A one-dimensional cluster A₂BC with contact forces

The real line holds two bosons A of mass 4, one particle B of mass 3 and a fixed centre C. H = Σpᵢ²/2mᵢ + Σgᵢⱼδ(xᵢ − xⱼ) over six pairs (ħ = 1), where g(AA) = −3, g(AB) = −2, g(AC) = −1 and g(BC) = −1. Is A₂BC stable, and where is the bottom E of its spectrum?

Decimal bounds, including those on the margin of stability, are rounded outwards (lower ones down, upper ones up). Percentages come from the printed bounds.

A pair of reduced mass μ has the cusp exp(−κ|x|), with κ = −μg: κ(AA) = 3 × 2 = 6, κ(AB) = 2 × 12/7 = 24/7, κ(AC) = 1 × 4 = 4 and κ(BC) = 1 × 3 = 3. So A₂ is bound at −½ × 6 × 3 = −9, AB is bound at −½ × 24/7 × 2 = −24/7, AC is bound at −½ × 4 × 1 = −2 and BC is bound at −½ × 3 × 1 = −3/2.

Share each particle's kinetic energy equally among its attractive pairs (three for A, three for B), which then have reduced masses μ(AA) = 6, μ(AB) = 36/7, μ(AC) = 12 and μ(BC) = 9. That gives E ≥ −Σμg²/2 = −897/14 ≥ −64.0715.

Barta: E is at least the least Hψ/ψ of any positive ψ. The product ψ of the six cusps cancels every δ, and decays in each gap at the rate a = Σκ of the pairs spanning it. With vᵢ = −∂ᵢ ln ψ/mᵢ, the six orderings up to reflection have
ordering | a | v | Hψ/ψ = −Σ½mv² | probability
AABC | 94/7, 104/7, 11 | −47/14, −5/14, 9/7, 0 | −2209/98 − 25/98 − 243/98 = −2477/98 | 0.1666
AACB | 94/7, 104/7, 69/7 | −47/14, −5/14, 0, 23/7 | −2209/98 − 25/98 − 1587/98 = −3821/98 | 0.1859
ABAC | 94/7, 115/7, 11 | −47/14, −1, 19/14, 0 | −2209/98 − 3/2 − 361/98 = −2717/98 | 0.1507
ABCA | 94/7, 115/7, 94/7 | −47/14, −1, 0, 47/14 | −2209/98 − 3/2 − 2209/98 = −4565/98 | 0.1234
ACAB | 94/7, 115/7, 69/7 | −47/14, 0, 23/14, 23/7 | −2209/98 − 529/98 − 1587/98 = −4325/98 | 0.1681
BAAC | 69/7, 115/7, 11 | −23/7, −23/14, 19/14, 0 | −1587/98 − 529/98 − 361/98 = −2477/98 | 0.2053
The least value, in ABCA, proves E ≥ −4565/98 ≥ −46.5817. The probabilities go as 1/Πa, and averaging with their unrounded values gives E ≤ −33.9943.

The v need not be a gradient. Squaring ∂ᵢ + mᵢvᵢ proves E ≥ −max Σ½mv² whenever the separation speeds of two neighbours, before and after their exchange, add up to at least −2g: 6 for AA, 4 for AB, 2 for AC and 2 for BC. The centre C keeps v = 0. The optimum rounds to this, with v reversed and negated in mirror images.
ordering | v | Σ½mv²
AABC | −4.05, −1.05, 0.71, 0 | 35.76615
AACB | −3.48, −0.48, 0, 2.71 | 35.69775
ABAC | −3.93, −1.63, 0.61, 0 | 35.61935
ABCA | −3.2, −1, 0, 2.61 | 35.6042
ACAB | −2.69, 0, 1.52, 3.32 | 35.6266
BAAC | −4.01, −2.31, 0.69, 0 | 35.74455
In AACB, for instance, AA has 2 × 3 = 6, AC has 0.48 + 1.52 = 2 with ACAB and CB has 2.71 − 0.71 = 2 with AABC. Hence E ≥ −35.76615.

For an upper bound, let the rate in a gap depend freely on the two groups that it separates: a = 13.3 for A–ABC, 9.8 for B–A₂C, 14.4 for C–A₂B, 16.2 for A₂–BC and 17.2 for AB–AC.
ordering | probability, rounded to sum to 1 | v | Σ½mv² | contacts Σga
AABC | 0.1410 | −3.325, −0.725, 0.6, 0 | 23.70 | −39.9 − 32.4 − 14.4 = −86.7
AACB | 0.2071 | −3.325, −0.725, 0, 49/15 | 39.17 | −39.9 − 16.2 − 9.8 = −65.9
ABAC | 0.1328 | −3.325, −1.3, 0.7, 0 | 25.63 | −26.6 − 34.4 − 14.4 = −75.4
ABCA | 0.1438 | −3.325, −1.3, 0, 3.325 | 46.76 | −26.6 − 17.2 − 13.3 = −57.1
ACAB | 0.1951 | −3.325, 0, 1.85, 49/15 | 44.96 | −13.3 − 17.2 − 19.6 = −50.1
BAAC | 0.1802 | −49/15, −1.85, 0.7, 0 | 23.83 | −19.6 − 51.6 − 14.4 = −85.6
The unrounded entries give E ≤ −34.6481, and sums of 3, 8 and 24 such functions, with identical particles told apart and then symmetrized, give −34.7548, −34.9753 and −35.1791 (1.3 s).

Against E ≤ −35.1791, relative gaps are 82% for shared kinetic energy, 32% for Barta and 1.4% for the unrounded v, whose bound is −35.6695 (20 ms). Uncertified, the optimum's multipliers (and the trial state) give probability 0.237 (0.221) to AACB, 0.234 (0.215) to ACAB and 0.182 (0.164) to ABCA, the trial state's three likeliest orderings, while ⟨δ⟩ is 7.92 (7.82) for AA, 6.13 (6.06) for AB, 8.18 (8.00) for AC and 6.73 (6.63) for BC.

The same bound on the fragments gives thresholds of at least −20.4459 for C + A₂B, at least −17.1633 for B + A₂C, −21/2 for A₂ + BC, at least −9.6068 for A + ABC and −38/7 for AB + AC. So A₂BC is stable, by at least 14.7332, or about 42% of |E|.